First hole band in a continuum model of WSe₂/WS₂ at 1°

Take a moiré period of 7.6 nm and a mass of 0.43 mₑ, rounded so that a wave p = (h, j), in reciprocal vectors 60° apart, costs 81|p|² = 81(h² + hj + j²) meV. Summing over g = (1, 0), (−1, 1), (0, −1), and with illustrative couplings, one valley's holes see −16 Σ cos(g·r + 95°). K is (1/3, 1/3). With bands E₁(k) ≤ E₂(k) ≤ …, bound the first one's width W and the gap Δ = min E₂ − max E₁.

Bounds not marked as approximate are rounded outwards (lower ones down, upper ones up), scaled squared distances up and margins down. Percentages and bounds on W and Δ come from the printed numbers.

The potential is at least −43.6, so H ≥ 81|p|² − 43.6. Using that on the waves beyond a cutoff, in the Schur complement, gives a lower matrix to set against Ritz's. At Γ and ±K, combine each wave with its turns by 120°, which takes (1, 0) to (−1, 1), and by 240°, weighted by 1, ωᵐ and ω²ᵐ, with ω = exp(2πi/3). H conserves this rotation index m, and the waves with |p|² ≤ 1/3 give these small matrices:

k | m | diagonal entry | lowest level ≤ | with more waves
Γ | 0 | 0 | 0 | [−5.0, −4.9]
Γ | 1 | – | – | [71.8, 71.9]
Γ | 2 | – | – | [71.8, 71.9]
K | 0 | 27 − 16 cos 95° ≈ 28.39 | 28.4 | [27.5, 27.6]
K | 1 | 27 − 16 cos 215° ≈ 40.11 | 40.2 | [36.8, 36.9]
K | 2 | 27 − 16 cos 335° ≈ 12.50 | 12.5 | [9.4, 9.5]

Time reversal gives −K the levels of K, with m = 1 and 2 exchanged. In the whole zone |k| ≤ 1/√3, and one lower matrix serves for all levels below 69 if the omitted waves lie higher:

waves | omitted waves at least | upper − lower for E₁ and E₂ at the corners
13 | 81(√4 − 1/√3)² − 43.6 ≈ 120 | up to about 1.5
19 | 81(√7 − 1/√3)² − 43.6 ≈ 303 | up to about 0.0096

The symmetry k → −k, the rotations and a mirror with complex conjugation leave 1/12 of the zone, a triangle with corners Γ = (0, 0), M = (1/2, 0) and K = (1/3, 1/3). Cut it into cells, and let μ ≤ E₁ be the lower matrix's least eigenvalue. For any point c, μ − 81|k − c|² is concave in k, so its least value at the corners bounds the whole cell. With rounded entries, four triangles give E₁ ≥ −5.1:

corners | μ there | c | 81 × squared distance to c | least difference
Γ, (1/4, 0), (1/12, 1/12) | −5.0, −0.7, −3.5 | (0.02, 0) | 0.1, 4.3, 1.4 | −5.1
(1/12, 1/12), (1/4, 0), (1/6, 1/6) | −3.5, −0.7, 0.7 | (1/12, 1/12) | 0, 1.7, 1.7 | −3.5
(1/6, 1/6), M, K | 0.7, 7.0, 9.4 | (0.18, 0.16) | 0.1, 6.3, 6.5 | 0.6
(1/4, 0), M, (1/6, 1/6) | −0.7, 7.0, 0.7 | (0.24, 0.01) | 0.1, 5.3, 1.5 | −0.8

From above, freeze each cell's lowest state at its centre. Its energy is convex in k, so the corners prove E₁ ≤ 12.7:

corners | frozen state's energy there
Γ, M, (1/6, 1/6) | −3.7, 12.7, 0.9
(1/6, 1/6), (1/3, 1/12), (1/4, 1/4) | 1.1, 4.6, 7.0
(1/4, 1/4), (1/3, 1/12), K | 6.8, 5.6, 12.6
(1/3, 1/12), M, K | 6.0, 8.2, 12.5

E₂ is bounded from below like E₁, after adding to the lower matrix a large multiple of the projector on the centre's lowest state, which has rank one. Conversely, E₁ ≤ −4.9307 at Γ, E₁ ≥ 9.4619 at K and E₂ ≤ 24.9388 at M, so Δ ≤ 15.4769 and W ≥ 14.3926. The slack is the distance to that, as a share of it. Now bisect the worst cell repeatedly, each half keeping its parent's bound if that is better. Here the corner values and distances aren't rounded.

triangles, at most | min E₁ ≥ | max E₁ ≤ | min E₂ ≥ | W ≤ | slack | time
4 | −5.0 | 12.7 | 22.0 | 17.7 | 23% | 77 ms
16 | −4.94 | 9.70 | 24.85 | 14.64 | 1.7% | 0.4 s
64 | −4.9310 | 9.4683 | 24.9340 | 14.3993 | 0.047% | 1.1 s

So 14.3926 ≤ W ≤ 14.3993 and 15.4657 ≤ Δ ≤ 15.4769 meV. The band is isolated, with Δ/W ≥ 1.0, and has m = 0, 2 and 1 at Γ, K and −K.

As the amplitude varies from its 16 meV, these are the lowest state's m and the least margin by which it lies below the next:

amplitude | Γ | K | −K
2 | 0, by 79 | 2, by 2.0 | 1, by 2.0
6 | 0, by 75 | 2, by 6.3 | 1, by 6.3
20 | 0, by 72 | 2, by 23 | 1, by 23
60 | 0, by 96 | 2, by 75 | 1, by 75